Testing second-order perturbation theory for a quartic single well

(a) A particle on the line has H = −d²/dx² + V with V = x⁴/5 − 2x³/5 + x² − 2x/5 (ħ²/2m = 1). E₀ is its lowest energy. Let C be the energy through second order in P = x⁴/5 − 2x³/5 − 2x/5. First order is too high and the second-order term is negative, which suggests E₀ ≥ C. Prove or refute this.
(b) As in (a), with V = x⁴/5 − 2x³/3 + x² − 2x/5 and P = x⁴/5 − 2x³/3 − 2x/5.
(c) As in (a), with V = x⁴/5 − x³ + x² − 2x/5 and P = x⁴/5 − x³ − 2x/5.

Bounds are rounded outwards (lower ones down, upper ones up), and in the proof C is rounded towards E₀. Gaps and percentages come from the rounded numbers as printed.

(a) Without P the state is φ = e^(−x²/2), at energy 1. Averaging over the normalized φ², x is Gaussian with mean 0 and variance 1/2, so ⟨x⟩ = 0, ⟨x²⟩ = 1/2, ⟨x³⟩ = 0, ⟨x⁴⟩ = 3/4, ⟨x⁵⟩ = 0, ⟨x⁶⟩ = 15/8, ⟨x⁷⟩ = 0 and ⟨x⁸⟩ = 105/16. Then the first order is ⟨x⁴/5 − 2x³/5 − 2x/5⟩ = 3/20. The correction gφ solves −g″ + 2xg′ = −x⁴/5 + 2x³/5 + 2x/5 + 3/20, and matching powers gives g = −x⁴/40 + x³/15 − 3x²/40 + 2x/5. The second order is
  ⟨g(P − 3/20)⟩ = ⟨−x⁸/200 + 7x⁷/300 − x⁶/24 + 3x⁵/25 − 439x⁴/2400 + x³/50 − 119x²/800 − 3x/50⟩ = −21/640 − 5/64 − 439/3200 − 119/1600 = −129/400
so C = 1 + 3/20 − 129/400 = 331/400 = 0.8275.

For real W(x), integrating ‖ψ′ + Wψ‖² by parts gives H = A†A + U, with A = d/dx + W and U = V + W′ − W². As A†A ≥ 0, E₀ ≥ inf U, and a number lies under U if the difference can be written with no negative term. With W = bx + a, U = x⁴/5 − 2x³/5 + (1 − b²)x² − (2ab + 2/5)x + b − a², and inf U is largest near a = −0.274 and b = 0.963. For W = x − 3/10,
  W′ = 1 and W² = x² − 3x/5 + 9/100
  U = x⁴/5 − 2x³/5 + x/5 + 91/100
  U − 43/50 = x⁴/5 − 2x³/5 + x/5 + 1/20 = (1/5)(x² − x − 1/2)² ≥ 0
so E₀ ≥ 43/50 = 0.86. That exceeds C, so the claim is true here.

Upper bound. The mean energy of any trial state is at least E₀. Take ψ = φ = e^(−7(x − 1/3)²/12), so that ψ′/φ = 7/18 − 7x/6. Averaging over the normalized φ², x is Gaussian with mean 1/3 and variance 3/7, so ⟨x⟩ = 1/3, ⟨x²⟩ = 34/63, ⟨x³⟩ = 88/189 and ⟨x⁴⟩ = 3370/3969. Then
  kinetic = ⟨49x²/36 − 49x/54 + 49/324⟩ = 119/162 − 49/162 + 49/324 = 7/12
  potential = ⟨x⁴/5 − 2x³/5 + x² − 2x/5⟩ = 674/3969 − 176/945 + 34/63 − 2/15 = 7738/19845
and E₀ ≤ 7/12 + 7738/19845 = 77257/79380 < 0.9733.

A more flexible state does better. Take ψ = (1 + x/3)φ with φ = e^(−x²/2), so that ψ′/φ = −x²/3 − x + 1/3. Averaging over the normalized φ², x is Gaussian with mean 0 and variance 1/2, so ⟨x⟩ = 0, ⟨x²⟩ = 1/2, ⟨x³⟩ = 0, ⟨x⁴⟩ = 3/4, ⟨x⁵⟩ = 0 and ⟨x⁶⟩ = 15/8. Then
  norm = ⟨x²/9 + 2x/3 + 1⟩ = 1/18 + 1 = 19/18
  kinetic = ⟨x⁴/9 + 2x³/3 + 7x²/9 − 2x/3 + 1/9⟩ = 1/12 + 7/18 + 1/9 = 7/12
  potential = ⟨x⁶/45 + 4x⁵/45 + 2x⁴/45 + 2x³/9 + 11x²/15 − 2x/5⟩ = 1/24 + 1/30 + 11/30 = 53/120
and E₀ ≤ (7/12 + 53/120)/(19/18) = 369/380 < 0.9711.

So 0.8600 ≤ E₀ ≤ 0.9711, a gap of 11% of the zero-point energy (1.01). Numerically (uncertified) E₀ ≈ 0.96798. On the same scale the lower bound misses it by 11%, and the upper bounds 0.9733 and 0.9711 by 0.53% and 0.31%. C = 0.8275 lies below the numerical E₀ by 14% of that scale.

(b) Without P the state is φ = e^(−x²/2), at energy 1. Averaging over the normalized φ², x is Gaussian with mean 0 and variance 1/2, so ⟨x⟩ = 0, ⟨x²⟩ = 1/2, ⟨x³⟩ = 0, ⟨x⁴⟩ = 3/4, ⟨x⁵⟩ = 0, ⟨x⁶⟩ = 15/8, ⟨x⁷⟩ = 0 and ⟨x⁸⟩ = 105/16. Then the first order is ⟨x⁴/5 − 2x³/3 − 2x/5⟩ = 3/20. The correction gφ solves −g″ + 2xg′ = −x⁴/5 + 2x³/3 + 2x/5 + 3/20, and matching powers gives g = −x⁴/40 + x³/9 − 3x²/40 + 8x/15. The second order is
  ⟨g(P − 3/20)⟩ = ⟨−x⁸/200 + 7x⁷/180 − 481x⁶/5400 + x⁵/6 − 317x⁴/800 + x³/75 − 97x²/480 − 2x/25⟩ = −21/640 − 481/2880 − 951/3200 − 97/960 = −2153/3600
so C = 1 + 3/20 − 2153/3600 = 1987/3600 < 0.552.

With W = bx + a, U = x⁴/5 − 2x³/3 + (1 − b²)x² − (2ab + 2/5)x + b − a², and inf U is largest near a = −0.346 and b = 0.705. For W = 7x/10 − 7/20,
  W′ = 7/10 and W² = 49x²/100 − 49x/100 + 49/400
  U = x⁴/5 − 2x³/3 + 51x²/100 + 9x/100 + 231/400
  U − 17/30 = (1/5)(x² − 5x/3 − 1/6)² + (19/900)(x − 1/2)² ≥ 0
so E₀ ≥ 17/30 > 0.566. That exceeds C, so the claim is true here.

Upper bound. Take ψ = φ = e^(−(x − 2/3)²/2), so that ψ′/φ = 2/3 − x. Averaging over the normalized φ², x is Gaussian with mean 2/3 and variance 1/2, so ⟨x⟩ = 2/3, ⟨x²⟩ = 17/18, ⟨x³⟩ = 35/27 and ⟨x⁴⟩ = 739/324. Then
  kinetic = ⟨x² − 4x/3 + 4/9⟩ = 17/18 − 8/9 + 4/9 = 1/2
  potential = ⟨x⁴/5 − 2x³/3 + x² − 2x/5⟩ = 739/1620 − 70/81 + 17/18 − 4/15 = 437/1620
and E₀ ≤ 1/2 + 437/1620 = 1247/1620 < 0.770.

So 0.566 ≤ E₀ ≤ 0.770, a gap of 26% of the zero-point energy (0.800). Numerically (uncertified) E₀ ≈ 0.7533. On the same scale the lower bound misses it by 23%, and the upper by 2.1%. C ≈ 0.5519 lies below the numerical E₀ by 25% of that scale.

(c) Without P the state is φ = e^(−x²/2), at energy 1. Averaging over the normalized φ², x is Gaussian with mean 0 and variance 1/2, so ⟨x⟩ = 0, ⟨x²⟩ = 1/2, ⟨x³⟩ = 0, ⟨x⁴⟩ = 3/4, ⟨x⁵⟩ = 0, ⟨x⁶⟩ = 15/8, ⟨x⁷⟩ = 0 and ⟨x⁸⟩ = 105/16. Then the first order is ⟨x⁴/5 − x³ − 2x/5⟩ = 3/20. The correction gφ solves −g″ + 2xg′ = −x⁴/5 + x³ + 2x/5 + 3/20, and matching powers gives g = −x⁴/40 + x³/6 − 3x²/40 + 7x/10. The second order is
  ⟨g(P − 3/20)⟩ = ⟨−x⁸/200 + 7x⁷/120 − 109x⁶/600 + 9x⁵/40 − 1831x⁴/2400 + x³/200 − 43x²/160 − 21x/200⟩ = −21/640 − 109/320 − 1831/3200 − 43/320 = −27/25
so C = 1 + 3/20 − 27/25 = 7/100 = 0.07.

Take ψ = φ = e^(−3(x − 8/3)²/4), so that ψ′/φ = 4 − 3x/2. Averaging over the normalized φ², x is Gaussian with mean 8/3 and variance 1/3, so ⟨x⟩ = 8/3, ⟨x²⟩ = 67/9, ⟨x³⟩ = 584/27 and ⟨x⁴⟩ = 5275/81. Then
  kinetic = ⟨9x²/4 − 12x + 16⟩ = 67/4 − 32 + 16 = 3/4
  potential = ⟨x⁴/5 − x³ + x² − 2x/5⟩ = 1055/81 − 584/27 + 67/9 − 16/15 = −902/405
and E₀ ≤ 3/4 − 902/405 = −2393/1620 < −1.477. That is less than C, so the claim is false.

A valid lower bound. With W = bx² + ax, U = (1/5 − b²)x⁴ − (2ab + 1)x³ + (1 − a²)x² + (2b − 2/5)x + a, and inf U is largest near a = −1.11 and b = 0.409. For W = 2x²/5 − 11x/10,
  W′ = 4x/5 − 11/10 and W² = 4x⁴/25 − 22x³/25 + 121x²/100
  U = x⁴/25 − 3x³/25 − 21x²/100 + 2x/5 − 11/10
  U + 91/50 = x⁴/25 − 3x³/25 − 21x²/100 + 2x/5 + 18/25 = (1/25)(x² − 3x/2 − 4)² + (1/50)(x − 2)² ≥ 0
so E₀ ≥ −91/50 = −1.82.

So −1.820 ≤ E₀ ≤ −1.477, a gap of 23% of the zero-point energy (1.47). Numerically (uncertified) E₀ ≈ −1.5289. On the same scale the lower bound misses it by 20%, and the upper by 3.5%. C = 0.07 lies above the numerical E₀ by 109% of that scale.